Density-matrix conditions for the dication of styrene in the Hubbard model

The neutral parent is C₈H₈, with the SMILES C=Cc1ccccc1. Its eight carbons, numbered in that order, have one π orbital each, and the eight bonds are 1–2–…–8 and 3–8. The Hamiltonian is H = −t Σ hᵢⱼ + U Σ nᵢ↑nᵢ↓, where hᵢⱼ = Σσ (c†ᵢσ cⱼσ + h.c.) hops along a bond. Here t = 1 and U = 4, so energies are in units of t.

We bound E₀, the lowest energy of this finite lattice model with six π electrons and any spin, by minimizing ⟨H⟩ under conditions that every two-electron density matrix obeys. The dual solutions are verified in interval arithmetic.

Bounds are rounded outwards (lower ones down, upper ones up). Gaps, gains and their percentages come from the printed numbers.

The Hückel levels are ±2.136, ±1.414, ±1 and ±0.662, so six free electrons close a shell below a gap of 0.338. The best determinant found, which breaks spin symmetry with |n↑ − n↓| up to 0.78, gives E₀ ≤ −5.123 and a Lanczos vector of spin 1 over 3136 determinants gives E₀ ≤ −6.137, a correlation energy of 1.014.

Averaged over spin rotations and the symmetry (4↔8, 5↔7), the one- and two-electron density matrices have 616 distinct entries, which fix ⟨H⟩ and are tied by ⟨Σnᵢ⟩ = 6 and ⟨c†c(Σnᵢ − 6)⟩ = 0. Condition D asks for ⟨A†A⟩ ≥ 0 for every combination A of products cc, which gives blocks of 36 singlet and 28 triplet pairs. Alone, it lets all 15 electron pairs take the ground state of two electrons with the one-body terms divided by 5. That energy is at least −0.7648 for a singlet and −0.7100 for a triplet, so E₀ ≥ 15×(−0.7648) = −11.4720. This puts 5.06 electrons in one orbital.

Q does the same for c†c†, and G for c†c less a constant, with 64 charge and 64 spin operators. T1 and T2 ask for ⟨A†A + AA†⟩ ≥ 0 with A made of ccc or of c†cc, in which three-electron terms cancel; T2 has 512 spin-½ and 224 spin-3/2 operators. Symmetry splits the blocks further.

conditions | largest block | seconds | E₀ ≥ | gap/correlation energy
DQ | 24 | 0.4 | −7.531 | 137%
DG | 40 | 0.9 | −6.687 | 54%
DQG | 40 | 1.1 | −6.569 | 43%
DQG + T1 | 94 | 3.6 | −6.429 | 29%
DQG + T2 terms within a bond | 40 | 1.2 | −6.559 | 42%
DQG + T2 terms on any two atoms | 108 | 2.0 | −6.475 | 33%
DQG + T1 + T2 | 288 | 32 | −6.268 | 13%

The optima found violate the missing conditions by these lowest eigenvalues, for A with a unit vector of coefficients over distinct products of spin orbitals.

optimum | Q (singlet, triplet) | G (charge, spin) | T1 (spin ½, 3/2) | T2 (spin ½, 3/2)
D | −1.8, −1.8 | −3.1, −10 | −1.9, −1.9 | −10, −10
DQ | imposed | −0.18, −0.28 | −0.082, −0.047 | −0.30, −0.33
DG | −0.10, ≥ 0 | imposed | −0.12, −0.022 | −0.15, −0.037
DQG | imposed | imposed | −0.047, −0.014 | −0.066, −0.031
DQG + T1 | imposed | imposed | imposed | −0.034, −0.025

A most violated T2 operator at the DQG optimum has 2%, 58% and 40% of its weight on one, two and three atoms. Of the 0.301 that T1 and T2 gain together, T1 alone brings 47% and T2 within bonds 3%. Taking one block out of DQG lowers its unrounded bound by 0.773 for D's singlets, 0.298 for G's spin block, 0.118 for Q's singlets, 0.047 for G's charge block and 0.038 for D's triplets, and by under 0.001 for Q's triplets. Some of the uncertified optimal moments compare with the symmetry-averaged trial state's as follows.

moment | DQ | DQG | all five | trial state
⟨n₁⟩ | 0.675 | 0.735 | 0.740 | 0.802
⟨n₂⟩ | 0.755 | 0.745 | 0.744 | 0.774
⟨n₃⟩ | 0.747 | 0.752 | 0.750 | 0.768
⟨n₄⟩ | 0.759 | 0.753 | 0.751 | 0.713
⟨n₅⟩ | 0.781 | 0.758 | 0.760 | 0.727
⟨n₁↑n₁↓⟩ | 0.005 | 0.016 | 0.023 | 0.030
⟨n₂↑n₂↓⟩ | 0.018 | 0.044 | 0.056 | 0.063
⟨n₃↑n₃↓⟩ | 0.017 | 0.050 | 0.062 | 0.076
⟨n₄↑n₄↓⟩ | 0.012 | 0.025 | 0.036 | 0.032
⟨n₅↑n₅↓⟩ | 0.018 | 0.035 | 0.047 | 0.043
⟨h₁₂⟩ | 1.186 | 1.107 | 1.118 | 1.137
⟨h₂₃⟩ | 1.036 | 0.971 | 0.992 | 0.978
⟨h₃₄⟩ | 0.786 | 0.836 | 0.836 | 0.884
⟨h₄₅⟩ | 1.105 | 0.961 | 0.962 | 0.839
⟨h₅₆⟩ | 0.990 | 0.975 | 0.989 | 1.051
⟨S₁·S₂⟩ | −0.425 | −0.243 | −0.251 | −0.285
⟨S₂·S₃⟩ | −0.321 | −0.173 | −0.165 | −0.154
⟨S₃·S₄⟩ | −0.177 | −0.124 | −0.114 | −0.123
⟨S₄·S₅⟩ | −0.389 | −0.187 | −0.180 | −0.082
natural occupation 2 | 1.911 | 1.779 | 1.784 | 1.814
natural occupation 3 | 1.387 | 1.197 | 1.212 | 0.992
natural occupation 4 | 0.452 | 0.709 | 0.738 | 0.969
natural occupation 5 | 0.089 | 0.136 | 0.119 | 0.134

As U varies, the first three rungs give these lower bounds.

U | best determinant | trial spin | E₀ ≤ | DQ | DG | DQG | last gap/correlation energy
−4 | −15.303 | 0 | −16.185 | −61.166 | −16.423 | −16.417 | 26%
1 | −7.909 | 0 | −8.032 | −8.287 | −8.071 | −8.055 | 19%
2 | −6.807 | 0 | −7.213 | −7.886 | −7.409 | −7.337 | 31%
4 | −5.123 | 1 | −6.137 | −7.531 | −6.687 | −6.569 | 43%
8 | −3.902 | 1 | −5.158 | −7.266 | −6.112 | −5.951 | 63%
16 | −3.549 | 1 | −4.491 | −7.099 | −5.774 | −5.584 | 116%